Delsarte–Yudin and Cohn–Woo three-point bounds for 24 particles on the sphere S⁹ with the Coulomb repulsion 1/r

N = 24 classical particles lie on the unit sphere in ℝ¹⁰, and r is the chord between two. The energy E sums 1/r over all 276 pairs, and E₀ is its minimum.

Bounds are rounded outwards (lower ones down, upper ones up). The percentages that pairs and triples leave or close come from the printed bounds.

With t = x·y = 1 − r²/2, a pair has f(t) = 1/(2 − 2t)^(1/2). The zonal polynomials of S⁹ are P₁ = t, P₂ = (10t² − 1)/9, P₃ = (4t³ − t)/3, P₄ = (56t⁴ − 24t² + 1)/33, … By the addition theorem, each structure factor S_k = 1 + (1/12) Σ_pairs P_k(t) is a sum of squares. For h = Σ c_k P_k,
E = 288 c₀ − 12 h(1) + Σ_pairs (f − h) + 12 Σ_(k≥1) c_k S_k,
so E₀ ≥ 288 c₀ − 12 h(1) if h ≤ f and c₁, c₂, … ≥ 0.

Where should h touch f? The uniform moments are ⟨t^j⟩ = 0, 1/10, 0, 1/40, … If S₁ to S_m vanished, a particle's 23 partners would have Σ t^j = 24⟨t^j⟩ − 1 = −1, 7/5, −1, −2/5, … up to j = m. Rule m, the Gauss or Radau quadrature for these sums, puts w partners at each root t of a polynomial. As f's derivatives are nonnegative, its Hermite interpolant there is an h ≤ f. Each has c_k ≥ 0, and proves E₀ ≥ 12 Σ w f. The last column is the rule's own 1 + Σ w P_(m+1)(t), which no real configuration can make negative. All entries are calculated from the unrounded t and w.
m | polynomial | t (w) | f(t) | lower bound | S_(m+1)
1 | 23t + 1 | −1/23 (23) | 0.6922 | 191.05 | −1.5
2 | (t + 1)(55t − 1) | −1 (1.39), 0.018 (21.61) | 0.5000, 0.7136 | 193.389 | −0.52
3 | 65t² + 45t − 2 | −0.734 (2.53), 0.042 (20.47) | 0.5369, 0.7224 | 193.752 | 1.9
At m = 4, the rule has a root outside (−1, 1). Rule 3 has S₅ = 1.0, S₆ = 0.74, S₇ = 1.0, S₈ = 1.0, S₉ = 1.1, and nothing negative up to k = 16, so by duality those degrees add nothing.

For an explicit h of degree 3, round the nodes to −0.7, −0.7, 0, 0 (doubled where h is tangent). Calculated unrounded and shown to 5 decimals, f's divided differences are
order 0: 0.54233, 0.54233, 0.70711, 0.70711
order 1: 0.15951, 0.2354, 0.35355
order 2: 0.10842, 0.16879
order 3: 0.08624
h = 0.54233 + 0.15951(t + 0.7) + 0.10842(t + 0.7)² + 0.08624(t + 0.7)²t
= 0.70711 + 0.35355t + 0.22916t² + 0.08624t³
= 0.73002 + 0.37511 P₁ + 0.20624 P₂ + 0.06468 P₃.
Here f − h = (t + 0.7)²t² f⁽⁴⁾(ξ)/24 ≥ 0, h(1) = 1.3761 and E₀ ≥ 193.73.

Could real particles follow rule 3? Call its shells A, B. The polynomials ℓ_a = Σ ℓ_ak P_k that are 1 on shell a and 0 on the others are 0.054 − 1.2885 P₁, 0.946 + 1.2885 P₁. Sums of their products would be uniform averages, so a pair in shell c, at t, would carry 24 Σ ℓ_ak ℓ_bk P_k(t)/n_k − ℓ_a(1)δ_bc − ℓ_b(1)δ_ac triangles with the other sides a and b, where n_k = 1, 10 counts harmonics. The table uses the unrounded t and ℓ.
ab on c | Gram determinant | count
AA on A | −1.409 | −0.386
AB on A | −0.035 | 1.917
BB on A | 0.455 | 18.553
AA on B | −0.035 | 0.237
AB on B | 0.455 | 2.293
BB on B | 0.995 | 17.176
The count is negative for AA on A. The count is positive, although a negative determinant forbids the triangle, for AB on A and AA on B. About one particle, each of its B partners would see others at azimuthal cosines −0.737 (×2.293), 0.04 (×17.176), so (from the unrounded values) their structure factors on S⁸ would start 0, 0, 0.11, 1.89, 1.09, 0.68.

For three distinct particles x, y, z let u = x·y, v = x·z, p = y·z − uv and q = (1 − u²)(1 − v²). The zonal polynomials of the azimuths about x become Q₀ = 1, Q₁ = p, Q₂ = (9p² − q)/8, Q₃ = (11p³ − 3pq)/8, Q₄ = (143p⁴ − 66p²q + 3q²)/80, Q₅ = (39p⁵ − 26p³q + 3pq²)/16, … Averaged over triples, M_k[i, j] = 22⟨u^i v^j Q_k⟩ + ⟨u^(i+j) (1 − u²)^k⟩ is positive semidefinite, by the same addition theorem, and the Gram determinant requires q ≥ p². A semidefinite program adds this up to total degree D, and interval arithmetic verifies its bound.
D | moments | nearest shells t (w) with w > 0.06, uncertified | lower bound | seconds
6 | 22 | −1 (0.4), −0.65 (2.2), 0.02 (16.2), 0.13 (4.2) | 193.799 | 0.2
8 | 40 | −0.83 (1.7), −0.11 (7), 0.08 (14.1), 0.44 (0.2) | 193.9097 | 0.9
10 | 66 | −1 (0.3), −0.79 (1.3), −0.42 (0.5), −0.02 (15.9), 0.18 (4.9) | 193.9273 | 1.6
12 | 101 | …, −0.95 (0.3), −0.73 (1.2), −0.14 (2.8), 0.02 (16), 0.24 (2.4) | 193.9391 | 1.3
14 | 146 | …, −0.76 (1.5), −0.34 (0.3), −0.001 (18.4), 0.16 (0.8), 0.28 (1.7) | 193.9416 | 13
16 | 203 | …, −0.47 (0.1), −0.11 (1.2), 0.01 (17.8), 0.25 (1.2), 0.29 (0.9) | 193.9420 | 29

The best of 1000 numerical descents has, numerically, 2 kinds of site (14 + 10). Its pairs lie at t = −1 (×7), −0.809 (×10), −1/6 (×42), 0 (×165), 1/6 (×42), 0.309 (×10), where f = 0.5000, 0.5257, 0.6547, 0.7071, 0.7746, 0.8507 (at the unrounded t). Its verified energy gives 193.9420 ≤ E₀ ≤ 193.9650. Random positions average 204.51, so the correlation energy (the amount that the upper bound saves) is 10.55. Pairs alone leave 2.0% of the correlation energy. Triples close 22.1% of that at D = 6, 74.0% at D = 8, 82.3% at D = 10, 87.8% at D = 12, 89.0% at D = 14 and 89.2% at D = 16, leaving 0.22%.

At D = 8 the gain over pairs (uncertified) falls to 62% without M₀, 25% without M₁ and 60% without M₂. It stays above 95% without any one of q ≥ p², M₃ and M₄. At D = 16, S₁ to S₅ are 0, 0.0053, 0.013, 2.2, 0.56 in the relaxed optimum (where 0 means under 10⁻⁴) and 0, 0.0031, 0, 2.3, 0.29 in the trial. On the trial, the certificate's slack comes from M₂ (33%), M₃ (29%), penalized triangles (29%), M₀ (9%) and smaller terms (under 1%). No pair's slack can exceed the gap, so interval bounds on it show that a ground state has every r in [0.34, 0.48] or [0.72, 2].